A waveguide of width 3 with three bulges

x | 0 | 2 | 5 | 11 | 13 | 17 | 23 | 24 | 25 | 31
ceiling | 3 | 5 | 1 | 0 | 4 | −1 | 2 | 1 | 2 | 0
floor | 0 | −1 | −2 | −1 | 0 | −2 | −1 | −1 | −3 | −3

Two hard walls run straight between these heights, and level beyond them. Bound the eigenvalues λₙ of −∇² below the continuum.

Bounds are rounded outwards (lower ones down, upper ones up), and all levels with the potential V are rounded down. Gaps and percentages come from the printed numbers.

The continuum's edge is π²/9 = 1.096623. A cross-section of width w costs at least V = π²/w², so the lowest level of −f″ + Vf is a lower bound. Trial states f(x) times the local transverse ground state instead see W = V + (π²(a² + ab + b²)/3 + (a − b)²/4)/w², where a and b are the floor's and ceiling's slopes. So every level of −f″ + Wf is an upper bound (Born–Huang).

x | w | a, b | Ww²
0 to 2 | 3 to 6 | −1/2, 1 | 5π²/4 + 9/16 = 12.90
2 to 5 | 6 to 3 | −1/3, −4/3 | 16π²/9 + 1/4 = 17.80
5 to 11 | 3 to 1 | 1/6, −1/6 | 109π²/108 + 1/36 = 9.989
11 to 13 | 1 to 4 | 1/2, 2 | 11π²/4 + 9/16 = 27.70
13 to 17 | 4 to 1 | −1/2, −5/4 | 29π²/16 + 9/64 = 18.03
17 to 23 | 1 to 3 | 1/6, 1/2 | 121π²/108 + 1/36 = 11.09
23 to 24 | 3 to 2 | 0, −1 | 4π²/3 + 1/4 = 13.41
24 to 25 | 2 to 5 | −2, 1 | 2π² + 9/4 = 21.99
25 to 31 | 5 to 3 | 0, −1/3 | 28π²/27 + 1/36 = 10.26

At the energy edge − κ², the solution that decays on the left starts with f′/f = κ. By Sturm, a level lies lower exactly if f has a node or ends with f′/f < −κ. In unit steps, integrate with each step's least V at κ = 0.75, and with its largest W at κ = 0.46. The integration carries unrounded values.

to x | w there | least V | f′/f | largest W | f′/f
1 | 9/2 | 0.487 | 0.399 | 1.433 | 0.666
2 | 6 | 0.274 | 0.079 | 0.637 | 0.229
3 | 5 | 0.274 | −0.190 | 0.712 | 0.036
4 | 4 | 0.395 | −0.419 | 1.112 | 0.239
5 | 3 | 0.617 | −0.572 | 1.977 | 0.895
6 | 8/3 | 1.097 | −0.186 | 1.405 | 0.759
7 | 7/3 | 1.388 | 0.570 | 1.835 | 0.941
8 | 2 | 1.813 | 1.056 | 2.497 | 1.240
9 | 5/3 | 2.467 | 1.367 | 3.596 | 1.629
10 | 4/3 | 3.553 | 1.725 | 5.619 | 2.168
11 | 1 | 5.552 | 2.233 | 9.989 | 3.015
12 | 5/2 | 1.579 | 1.126 | 27.704 | 5.2
13 | 4 | 0.617 | 0.576 | 4.433 | 1.925
14 | 13/4 | 0.617 | 0.421 | 1.707 | 1.020
15 | 5/2 | 0.934 | 0.565 | 2.885 | 1.387
16 | 7/4 | 1.579 | 0.949 | 5.887 | 2.225
17 | 1 | 3.223 | 1.607 | 18.029 | 4.1
18 | 4/3 | 5.552 | 2.232 | 11.085 | 3.195
19 | 5/3 | 3.553 | 1.751 | 6.236 | 2.320
20 | 2 | 2.467 | 1.410 | 3.991 | 1.777
21 | 7/3 | 1.813 | 1.157 | 2.771 | 1.396
22 | 8/3 | 1.388 | 0.957 | 2.036 | 1.106
23 | 3 | 1.097 | 0.792 | 1.559 | 0.869
24 | 2 | 1.097 | 0.759 | 3.352 | 1.532
25 | 5 | 0.395 | 0.341 | 5.497 | 2.138
26 | 14/3 | 0.395 | 0.144 | 0.471 | 0.474
27 | 13/3 | 0.453 | 0.053 | 0.547 | 0.060
28 | 4 | 0.526 | 0.042 | 0.641 | −0.193
29 | 11/3 | 0.617 | 0.118 | 0.763 | −0.401
30 | 10/3 | 0.734 | 0.275 | 0.924 | −0.601
31 | 3 | 0.888 | 0.475 | 1.140 | −0.819

The first ends above −0.75 with no node, so no level is below 0.5341. The second ends below −0.46, so λ₁ ≤ 0.8851. These and finer steps give these levels, where with V only the first is a bound:

step | levels with V | with W
1 | 0.5441, 0.6189, 0.9834, 1.0687, 1.09546 | 0.8783, 1.0709
1/4 | 0.6075, 0.6864, 1.0698 | 0.7973, 0.9070
1/32 | 0.6308, 0.7075, 1.08887 | 0.7776, 0.8681

Cutting off a lead 1.5 widths down with a Robin wall of coefficient κ leaves a tail that costs at least its threshold minus κ². So λₙ is at least the smaller of that and the cut region's n-th level, which finite elements bound by Lehmann–Goerisch. The same functions, with tails that decay at the rate κ, give upper bounds. Binding is the edge minus the upper bound.

n | κ | lower | upper | binding/edge | gap/binding
1 | 0.5763 | 0.764350 | 0.764357 | 30.3% | 0.0021%
2 | 0.559 | 0.783968 | 0.783970 | 28.5% | 0.00064%

Neumann cuts at x = 0 and 31 leave level 3 at or above 1.137, so exactly two levels lie below the edge. Of the binding energies of the first two, in steps of 1/32, V gives 140% and 124%, and W gives 96% and 73%. The stepped V also has one spurious level.